Two spinless fermions on a ring with two barriers

Two spinless fermions (ħ = m = 1) move in the continuum on a ring of circumference 12, with −6 ≤ x ≤ 6, in the potential v(x) = 0.5χ[−1.25, −0.75] + 0.5χ[0.5, 1.5], where χ is 1 on its interval and 0 elsewhere. They have the Gaussian repulsion w(r) = 2 exp(−4r²) along the chord r = (12/π)|sin(πΔx/12)|. E is the lowest level without flux. What does a flux Φ of half a quantum do?

Bounds, including those on one-particle levels, are rounded outwards (lower ones down, upper ones up). Tabulated gaps come from the printed numbers.

The lowest one-particle levels are:
Φ | orbital | free wavenumber | energy to first order in v | certified at least
0 | 1 | 0 | 0 + 0.06250 | 0.03102
0 | 2, 3 | ±(1/6)π | 0.13708 + 0.06250 ± 0.03447 | 0.15842, 0.23995
0 | 4, 5 | ±(1/3)π | 0.54831 + 0.06250 ± 0.02996 | 0.58717, 0.63274
½ | 1, 2 | ±(1/12)π | 0.03427 + 0.06250 ± 0.05463 | 0.03992, 0.11677
½ | 3, 4 | ±(1/4)π | 0.30843 + 0.06250 ± 0.01721 | 0.34986, 0.39727
Dropping w gives E ≥ 0.03102 + 0.15842 = 0.18944.

A preliminary trial state gives E ≤ 0.2. Bazley's inequality w ≥ P[P(w + c)⁻¹P]⁻¹P − c holds for any projection P and shift c > 0. If P keeps the orbital products with energy under the cutoff 0.2 + c, all others stay at or above 0.2, and a finite matrix gives the bound. For the orbitals (1,2) alone, ⟨w⟩ ≈ 0.1586 − 0.1553 ≈ 0.0033 would become 1/19.81 − 0.05 ≈ 0.0005 at c = 0.05. The cutoff 0.25 keeps one state and gives 0.189. The best trial state's main configurations in the first eight orbitals have these uncertified weights.
orbitals | energy | in that matrix's lowest state | in the best trial state
(1,2) | 0.03102 + 0.15842 = 0.18944 | 1.0000 | 0.9996
(2,3) | 0.15842 + 0.23995 = 0.39837 | left out | 0.0002
all others | – | under 0.0005 | 0.0002

Rayleigh–Ritz gives upper bounds, and gaps are relative to w's effect, 0.00286.
c | cutoff | states | lower | upper | gap | time
0.05 | 0.25 | 1 | 0.1899 | 0.1928 | 101% | 40 ms
0.3 | 0.5 | 3 | 0.1907 | 0.1927 | 70% | 40 ms
1 | 1.2 | 9 | 0.1915 | 0.1927 | 42% | 40 ms
3 | 3.2 | 31 | 0.19204 | 0.19249 | 16% | 40 ms
10 | 10.2 | 110 | 0.192267 | 0.192342 | 2.6% | 60 ms
30 | 30.2 | 330 | 0.1922942 | 0.1923006 | 0.22% | 0.15 s
So 0.1922942 ≤ E ≤ 0.1923006. Even without w, the enclosures of the orbital energies would leave a gap of 3.0×10⁻⁶. The trial state has ⟨w⟩ ≈ 0.00246 and largest natural occupations 1.000, 1.000, under 0.001, under 0.001.

The same method encloses the other state.
state | bound without w | main orbitals and weight | lower | upper | minus E
lowest level at Φ = ½ | 0.15669 | (1,2), over 99% | 0.1594314 | 0.1594396 | [−0.0328692, −0.0328546]
The flux lowers the ground state by between 0.0328546 and 0.0328692.

Other repulsions give:
w | ground state at Φ = 0 | at Φ = ½ | shift
0.2 exp(−4r²) | [0.18977, 0.18979] | [0.15700, 0.15702] | [−0.03279, −0.03275]
0.5 exp(−4r²) | [0.19024, 0.19025] | [0.15745, 0.15747] | [−0.03280, −0.03277]
exp(−4r²) | [0.19097, 0.19099] | [0.15816, 0.15817] | [−0.03283, −0.03280]
3 exp(−4r²) | [0.19344, 0.19346] | [0.16054, 0.16056] | [−0.03292, −0.03288]